Ground-space overlaps and the gap of a qubit chain with a matrix-product ground state

On an infinite chain with the states |0⟩, |1⟩, Ω has amplitudes ⋯A(s₁)A(s₂)⋯, where
A(0) = [[1,−1], [−1,2]]
A(1) = [[2,3], [1,1]]
In H = Σhᵢ, each h projects 3 adjacent sites on the kernel of their density matrix in Ω. Bound the bulk gap Δ.

All bounds are rounded outwards (lower ones down, upper ones up). Percentages come from the printed bounds.

The entries of A(s₁)A(s₂)A(s₃) give the 3-site states that occur in Ω:
(1,1): 5|000⟩ + |001⟩ − |010⟩ + 4|011⟩ − 5|100⟩ + 2|101⟩ − 2|110⟩ + 23|111⟩
(1,2): −8|000⟩ + 3|001⟩ + 3|010⟩ + 5|011⟩ + 9|100⟩ + |101⟩ + 11|110⟩ + 30|111⟩
(2,1): −8|000⟩ − |001⟩ + |010⟩ − |011⟩ − |100⟩ + |101⟩ − |110⟩ + 10|111⟩
(2,2): 13|000⟩ − 4|001⟩ − 2|010⟩ − |011⟩ + 2|100⟩ + |101⟩ + 5|110⟩ + 13|111⟩
They span 4 of 8 dimensions. Products of length 2 span all 2×2 matrices and 3 sites have exactly 4 zero-energy states. So on any longer stretch those differ only by their end indices, and Ω is the infinite chain's only one.

Lower bounds. Let εₘ be the least nonzero level of m consecutive terms with open ends. Terms more than 2 apart commute, so their products are ≥ 0, and ‖h‖ ≤ 1. Squaring the block and adding its translates, as Knabe did, then gives Δ ≥ (mεₘ − 2²)/(m − 2), which no length below makes positive. A semidefinite program also looks for a γ for which H² − γH splits into positive m-term pieces and positive distant products, so Δ ≥ γ.
m | largest matrix | εₘ ≥ | unknowns in the program | γ | seconds
3 | 32 | 0.1932 | 78 | fails (≈ −0.033) | 0.02
4 | 64 | 0.1077 | 406 | fails (≈ −0.018) | 0.1
5 | 128 | 0.0659 | 1830 | fails (≈ −0.0080) | 3
6 | 256 | 0.0435 | 7750 | fails (≈ −0.00084) | 77
7 | 512 | 0.0308 | – | not run | 0.2
8 | 1024 | 0.0233 | – | not run | 1

The transfer map E(X) = ΣA(s)XA(s)ᵀ is [[5,5,5,10], [1,4,4,1], [1,4,4,1], [2,−1,−1,5]] on X₁₁,X₁₂,X₂₁,X₂₂. From x²(x − 7)(x − 11) = 0 its top eigenvalue is λ = 11, with left eigenvector L = [[1,1], [1,2]] and right R = [[5,2], [2,1]]. The next in modulus is 7, so the correlation length is 2.21.

Inner products of n-site ground states are entries of Eⁿ:
E²: [[55,55,55,110], [15,36,36,23], [15,36,36,23], [18,−3,−3,43]]
E³: [[605,605,605,1210], [193,340,340,337], [193,340,340,337], [170,23,23,389]]
E⁴: [[6655,6655,6655,13310], [2319,3348,3348,4295], [2319,3348,3348,4295], [1674,645,645,3691]]
They fix δ = ‖G_XY G_YZ − G_XYZ‖, where G projects on the zero-energy states of adjacent stretches X, Y, Z. Following Fannes, Nachtergaele and Werner, cover the chain by blocks XY of m terms, s = |X| = |Z| sites apart. Each is at least εₘ(1 − G), and those projectors add up to an operator with gap at least 1 − 2δ. Averaging over the s placements gives Δ ≥ (s/m)εₘ(1 − 2δ):
3+2+3 sites: δ ≤ 0.866, no bound
3+3+3 sites: δ ≤ 0.778, no bound
4+3+4 sites: δ ≤ 0.814, no bound
4+4+4 sites: δ ≤ 0.73, no bound
5+4+5 sites: δ ≤ 0.709, no bound
5+5+5 sites: δ ≤ 0.597, no bound
Longer blocks need no diagonalization, as H_XYZ ≥ (H_XY + H_YZ)/2 has at least (1 − δ)/2 times the gap of its parts. On 5+5+5 sites δ ≤ 0.597, so ε₁₃ ≥ 0.00469. Then 8+7+8 sites have δ ≤ 0.183, so Δ ≥ (8/13)·0.00469·0.634 ≥ 0.00182.
Nachtergaele's martingale method instead sorts an excitation by the leftmost site Z at which it leaves the ground space. If YZ has n sites and m terms, X is infinite and δ√n < 1, then Δ ≥ εₘ(1 − δ√n)²/m:
∞+4+1 sites: δ ≤ 0.327, δ√5 ≤ 0.732, Δ ≥ 0.1932·0.268²/3 ≥ 0.00462
∞+5+1 sites: δ ≤ 0.247, δ√6 ≤ 0.606, Δ ≥ 0.1077·0.394²/4 ≥ 0.00417
∞+6+1 sites: δ ≤ 0.188, δ√7 ≤ 0.498, Δ ≥ 0.0659·0.502²/5 ≥ 0.00332
∞+7+1 sites: δ ≤ 0.142, δ√8 ≤ 0.402, Δ ≥ 0.0435·0.598²/6 ≥ 0.00259
∞+8+1 sites: δ ≤ 0.106, δ√9 ≤ 0.318, Δ ≥ 0.0308·0.682²/7 ≥ 0.00204
∞+9+1 sites: δ ≤ 0.0772, δ√10 ≤ 0.245, Δ ≥ 0.0233·0.755²/8 ≥ 0.00166

One site has density matrix [[2,9], [9,119]]/121. A single mode Σₓe^(ikx)(Oₓ − ⟨O⟩)Ω is orthogonal to Ω, so Δ is at most its energy f/S, where f and S are the Fourier sums over all x of ⟨O₀†HOₓ⟩ and of the connected Cₓ = ⟨O₀†Oₓ⟩. Cₓ and S come from unrounded values. Leaving out each O that repeats a bound:
O | ⟨O⟩ | C₀, C₁, C₂ | f | k | S | Δ ≤
|0⟩⟨0| | 2/121 | 0.0163, 0.00799, 81/14641 | 0.0186 + 0.00630 cos k + 0.000575 cos 2k | 0 | 0.0627 | 0.407
|0⟩⟨1| | 9/121 | 0.978, −4/14641, 4/14641 | 1.809 + 0.05966 cos k + 0.002194 cos 2k | π | 0.9788 | 1.79
|1⟩⟨0| | 9/121 | 0.0110, −4/14641, 4/14641 | 0.0206 − 0.00401 cos k + 0.00123 cos 2k | 0 | 0.0120 | 1.49
Optimizing a plane wave of one tensor that replaces the A's on 1, 2, 3, 4, 5, 6 sites (4, 8, 16, 32, 64, 128 parameters, 0.1 s) gives Δ ≤ 0.0831, 0.0793, 0.0763, 0.0740, 0.0722, 0.0707 at k = 0.

So 0.00462 ≤ Δ ≤ 0.0707, a width of 93% of the upper bound. Overlapping blocks reach 2.6% of the upper bound, and the martingale method 6.5%.